Intensity-dependent Rabi model with a Kerr term: can a converged truncation be trusted?

A doublet (σz = ±1, σ₊ = σ₋† = |↑⟩⟨↓|) couples to an untruncated oscillator a. In units of a's quantum,
H = a†a + 6σz + 0.0005a†²a² + 0.45(a√(a†a) + √(a†a)a†)(σ₊ + σ₋).
Among the states that H connects to |0,↓⟩ (no quanta), the lowest level seems to settle when a few are kept. Is that plateau the sector's ground energy?

Bounds are rounded outwards (lower ones down, upper ones up). Gaps and percentages come from the printed numbers, and the percentage for the plateau is rounded up.

a√(a†a)σ₊ annihilates |0,↓⟩, and √(a†a)a†σ₊ and √(a†a)a†σ₋ alternately generate |0,↓⟩, |1,↑⟩, |2,↓⟩, |3,↑⟩, |4,↓⟩, …. In this chain d(n) = ⟨n|H|n⟩ and β(n) = ⟨n−1|H|n⟩², counting sites from 0.
|2j,↓⟩: d(2j) = 2j − 6 + 0.0005(2j)(2j−1) = 0.002j² + 1.999j − 6, β(2j) = 0.2025(2j)².
|2j+1,↑⟩: d(2j+1) = (2j+1) + 6 + 0.0005(2j+1)(2j) = 0.002j² + 2.001j + 7, β(2j+1) = 0.2025(2j+1)².
Thus d = −6, 7, −3.999, 9.003, −1.994, 11.01, 0.015, 13.021, … and β = 0, 0.2025, 0.81, 1.8225, 3.24, 5.0625, 7.29, 9.9225, ….

Cut after sites 1, 2, 3, 4, 6 and 8, the chain gives the upper bounds −6.01555830, −6.01605298, −6.01608571, −6.01608769, −6.01608787 and −6.01608788.

Further along, a flat wave of alternating sign has about this energy:
n | (d(n) + d(n+1))/2 | β(n+1) | β(n+2) | mean d minus both √β
2 | 2.502 | 1.8225 | 3.24 | −0.648
4 | 4.508 | 5.0625 | 7.29 | −0.442
10 | 10.55 | 24.5025 | 29.16 | 0.200
20 | 20.7 | 89.3025 | 98.01 | 1.35
40 | 41.3 | 340.4025 | 357.21 | 3.95
100 | 105.5 | 2065.7025 | 2106.81 | 14.2
200 | 220.5 | 8181.2025 | 8262.81 | 39.2
400 | 480.5 | 32562.2025 | 32724.81 | 119

For any weight q > 0, a link can lower the energy by at most qψ(n)² + (β/q)ψ(n−1)², by a completed square. So H ≥ diag R, with R(n) = d(n) − q(n) − β(n+1)/q(n+1) and q(0) = 0. The weights q(2j) = 0.6(2j) and q(2j+1) = 0.75(2j+1) give
R(2j) = 0.002j² + 1.999j − 6 − 0.6(2j) − 0.27(2j+1) = 0.002j² + 0.259j − 6.27,
R(2j+1) = 0.002j² + 2.001j + 7 − 0.75(2j+1) − 0.3375(2j+2) = 0.002j² − 0.174j + 5.575.
So the lowest energy is E ≥ R(0) = −6.27.

Now keep up to 6 sites exact. For the tail, q(2j) = 0.5(2j) and q(2j+1) = 0.625(2j+1) give
R(2j) = 0.002j² + 1.999j − 6 − 0.5(2j) − 0.324(2j+1) = 0.002j² + 0.351j − 6.324,
R(2j+1) = 0.002j² + 2.001j + 7 − 0.625(2j+1) − 0.405(2j+2) = 0.002j² − 0.059j + 5.565.
Beyond site 5, R(n) ≥ R(6) = −5.253 ≥ x = −6.0161, so there the pivots of H − x, eliminated inwards by p(n) = d(n) − x − β(n+1)/p(n+1), are at least q(n). From q(6) = 3, rounding down:
p(5): 17.0261 − 7.29/3 → 14.5961
p(4): 4.0221 − 5.0625/14.5961 → 3.67526
p(3): 15.0191 − 3.24/3.67526 → 14.13752
p(2): 2.0171 − 1.8225/14.13752 → 1.88818
p(1): 13.0161 − 0.81/1.88818 → 12.58711
p(0): 0.0161 − 0.2025/12.58711 → 0.00001
All are positive, so E ≥ −6.0161. Each row below is a separate certificate, whose pivots keep more digits than the worked ones. With S = d(0) − E ≈ 0.0161:
last site kept | lower (pivots) | upper (chain cut there) | gap/S | time
1 | −6.0166 | −6.0155 | 0.068 | 4 ms
2 | −6.01655 | −6.01605 | 0.031 | 4 ms
3 | −6.0160900 | −6.0160857 | 2.7e-4 | 4 ms
4 | −6.0160892 | −6.0160876 | 9.9e-5 | 5 ms
5 | −6.016087897 | −6.016087865 | 2.0e-6 | 4 ms

So the plateau is the lowest level, to within 0.0002% of S. The last trial state peaks on site 0, |0,↓⟩, with ⟨a†a⟩ ≈ 0.00187 and ⟨σz⟩ ≈ −0.997 (uncertified). The first bound is short by 1577% of S.